Moments of a positive wave function for a sextic potential on the line

(a) A particle on the line has H = −d²/dx² + V with V = x⁶ − 2x⁴ − 4x² (ħ²/2m = 1). E₀ is its lowest energy. Enclose E₀ by the method of Handy and Bessis, with no trial state.
(b) As in (a), with V = 4x⁶ − 4x⁴ − 4x².

Bounds are rounded outwards (lower ones down, upper ones up). Gaps and percentages come from the rounded numbers as printed.

(a) The ground state has no node, so work among even states. By symmetry all formulas are written for x > 0.

The lowest eigenfunction ψ is positive, so μₙ = (x²ⁿ e^(x²/2 − x⁴/4), ψ) are moments of a positive measure; set μ₀ = 1. Moving H onto the test function gives Eμₙ = (H(x²ⁿ e^(x²/2 − x⁴/4)), ψ), which fixes each next moment.

Eμ₀ = −μ₀ − 2μ₁ gives μ₁ = (−E − 1)/2. Now μ₁ ≥ 0, that is E ≤ −1.

Eμ₁ = −2μ₀ − 5μ₁ + 2μ₂ gives μ₂ = (−E² − 6E − 1)/4. By Cauchy–Schwarz, μ₀μ₂ − μ₁² ≥ 0, that is −E² − 4E − 1 ≥ 0. Its real zeros are near −3.7321 and −0.268. It is negative for E ≤ −3.74, so E₀ > −3.74.

Eμ₂ = −12μ₁ − 9μ₂ + 6μ₃ gives μ₃ = (−E³ − 15E² − 79E − 33)/24. By Cauchy–Schwarz, μ₁μ₃ − μ₂² ≥ 0, that is −E⁴ − 10E³ − 10E² + 38E + 15 ≥ 0. Its real zeros are near −8.26, −3.0000, −0.371 and 1.63. It is negative on [−2.99, −1], so E₀ < −2.99.

Eμ₃ = −30μ₂ − 13μ₃ + 10μ₄ gives μ₄ = (−E⁴ − 28E³ − 454E² − 2140E − 609)/240. By Cauchy–Schwarz, μ₂μ₄ − μ₃² ≥ 0, that is −E⁶ − 24E⁵ − 23E⁴ + 1248E³ + 2777E² − 4344E − 1809 ≥ 0. Its real zeros are near −20.2, −7.97, −3.6054, −0.350, 1.32 and 6.75. It is negative on [−3.74, −3.61], so E₀ > −3.61.

So −3.61 ≤ E₀ ≤ −2.99, a gap of 13% of the zero-point energy (4.72). Numerically (uncertified) E₀ ≈ −3.280. On the same scale the lower bounds −3.74 and −3.61 miss it by 9.7% and 7.0%, and the upper bounds −1.00 and −2.99 by 48% and 6.1%.

(b) The lowest eigenfunction ψ is positive, so μₙ = (x²ⁿ e^(x²/2 − x⁴/2), ψ) are moments of a positive measure; set μ₀ = 1. Moving H onto the test function gives Eμₙ = (H(x²ⁿ e^(x²/2 − x⁴/2)), ψ), which fixes each next moment.

Eμ₀ = μ₁ − μ₀ gives μ₁ = E + 1. Now μ₁ ≥ 0, that is E ≥ −1.

Eμ₁ = −2μ₀ − 5μ₁ + 9μ₂ gives μ₂ = (E² + 6E + 7)/9. By Cauchy–Schwarz, μ₀μ₂ − μ₁² ≥ 0, that is −4E² − 6E − 1 ≥ 0. Its real zeros are near −1.31 and −0.1910. It is negative for E ≥ −0.19, so E₀ < −0.19.

Eμ₂ = −12μ₁ − 9μ₂ + 17μ₃ gives μ₃ = (E³ + 15E² + 169E + 171)/153. By Cauchy–Schwarz, μ₁μ₃ − μ₂² ≥ 0, that is −4E⁴ − 30E³ + 403E² + 816E + 353 ≥ 0. Its real zeros are near −13.8, −1.21, −0.6515 and 8.13. It is negative on [−1, −0.66], so E₀ > −0.66.

So −0.66 ≤ E₀ ≤ −0.19, a gap of 13% of the zero-point energy (3.49). Numerically (uncertified) E₀ ≈ −0.509. On the same scale the lower bounds −1.00 and −0.66 miss it by 14% and 4.3%, and the upper by 9.1%.